Rydberg blockade on a king's graph with vacancies (34 atoms), at detuning Δ = 4

34 atoms sit on a square grid of spacing 1 (dots are empty):
  1  2  3  4  .  5  .
  6  .  .  7  .  .  8
  9 10 11 12 13 14  .
  . 15  . 16 17 18 19
 20 21 22 23 24  . 25
 26 27 28 29  . 30 31
  .  . 32  . 33  . 34
A radius of 1.6 blockades 74 pairs. No such pair may be doubly excited. In units of half the Rabi frequency, H = −Σ σˣᵢ − Δk on the allowed configurations, where k counts excited atoms and Δ = 4. Bound the lowest energy E₀.

Bounds, including those on Hψ/ψ, ⟨k⟩ and the cliques' levels, are rounded outwards (lower ones down, upper ones up) unless marked ≈. Widths come from the printed bounds.

Keeping the blockade only inside the cliques {1,2,6}, {3,4,7}, {5,8}, {9,10,15}, {11,12,16}, {13,14,17,18}, {19,25}, {20,21,26,27}, {22,23,28,29}, {24}, {30,31,34}, {32}, {33} enlarges the space, which can only lower the energy. Each clique is then a superatom whose drive grows as √size, with lowest level −(4 + √(16 + 4×4))/2 > −4.829, −(4 + √(16 + 4×3))/2 > −4.646, −(4 + √(16 + 4×2))/2 > −4.45 and −(4 + √(16 + 4×1))/2 > −4.237, so E₀ ≥ −3×4.829 − 5×4.646 − 2×4.45 − 3×4.237 = −59.328.

Off-diagonal elements are ≤ 0, so E₀ ≥ min Hψ/ψ for any ψ > 0 (Barta). The N(k) configurations with k excitations leave at most F(k) atoms free to be excited. Take ψ = 1.7ᵏ. Then Hψ/ψ (last column) is lowest for an excited set that leaves the most free:
k | N | F | −k/1.7 − 4k − 1.7F ≥
0 | 1 | 34 | −57.8
1 | 34 | 32 | −58.99
2 | 487 | 29 | −58.48
3 | 3871 | 27 | −59.67
4 | 18,925 | 24 | −59.16
5 | 59,610 | 21 | −58.65
6 | 123,301 | 18 | −58.13
7 | 167,945 | 15 | −57.62
8 | 149,476 | 13 | −58.81
9 | 85,867 | 10 | −58.3
10 | 31,512 | 7 | −57.79
11 | 7253 | 5 | −58.98
12 | 946 | 2 | −58.46
13 | 54 | 0 | −59.65
So this ψ gives E₀ ≥ −59.67. From above, ψ = 5.3ᵏ weights the rows by N×28.09ᵏ, mostly k = 10 (1.4%), k = 11 (9.3%), k = 12 (34.2%) and k = 13 (54.9%). The unrounded weights give ⟨k⟩ ≥ 12.421, so E₀ ≤ −(4 + 2/5.3)⟨k⟩ ≤ −54.37.

Now let ψ be any function of k. Barta gives E₀ ≥ −58.72 if every ratio r(k) = ψ(k+1)/ψ(k) has F(k)r(k) ≤ 58.72 − 4k − k/r(k−1). Rounding each down:
  r(0) = 58.72/34 → 1.727
  r(1) = (58.72 − 4 − 1/1.727)/32 → 1.691
  r(2) = (58.72 − 8 − 2/1.691)/29 → 1.708
  r(3) = (58.72 − 12 − 3/1.708)/27 → 1.665
  r(4) = (58.72 − 16 − 4/1.665)/24 → 1.679
  r(5) = (58.72 − 20 − 5/1.679)/21 → 1.702
  r(6) = (58.72 − 24 − 6/1.702)/18 → 1.733
  r(7) = (58.72 − 28 − 7/1.733)/15 → 1.778
  r(8) = (58.72 − 32 − 8/1.778)/13 → 1.709
  r(9) = (58.72 − 36 − 9/1.709)/10 → 1.745
  r(10) = (58.72 − 40 − 10/1.745)/7 → 1.855
  r(11) = (58.72 − 44 − 11/1.855)/5 → 1.758
  r(12) = (58.72 − 48 − 12/1.758)/2 → 1.947
and finally 58.72 − 52 − 13/1.947 ≈ 0.043 ≥ 0. This is a tridiagonal eigenproblem with squared off-diagonals (k+1)F(k) = 34, 64, 87, 108, 120, 126, 126, 120, 117, 100, 77, 60, 26. Rayleigh's upper bound replaces F(k) by its mean (k+1)N(k+1)/N(k), giving 34, 57.3, 71.5, 78.2, 78.7, 74.5, 66.7, 57.0, 46.5, 36.7, 27.9, 18.8, 9.65.

Barta's and Rayleigh's bounds, each optimized separately, with parameters counted after symmetry and widths relative to the 4.1366 that driving provably gains below −52:
  ψ(k), from the two tridiagonal eigenvalues (13 parameters): [−58.7105, −54.3795], 105%
  a factor per excited atom (34 parameters, 16 s): [−57.3354, −56.0797], 30%
  eigenvector (all 649,282 configurations, 5 s): [−56.1367, −56.1366]

With 34 parameters, the ψ found by minimizing ⟨H⟩ has min Hψ/ψ ≈ −108.80, while Barta's best ψ has ⟨H⟩ ≈ −54.68.

Eigenvectors also give E₀ ≥ −53.1219 at Δ = 3.75 and −59.1742 at 4.25. By concavity in Δ, the ground state's ⟨k⟩ lies between 4(56.1366 − 53.1219) = 12.0588 and 4(59.1742 − 56.1366) = 12.1504. So a measurement finds one of the 54 maximum independent sets with probability ≥ ⟨k⟩ − 12 ≥ 0.0588 (numerically 0.40).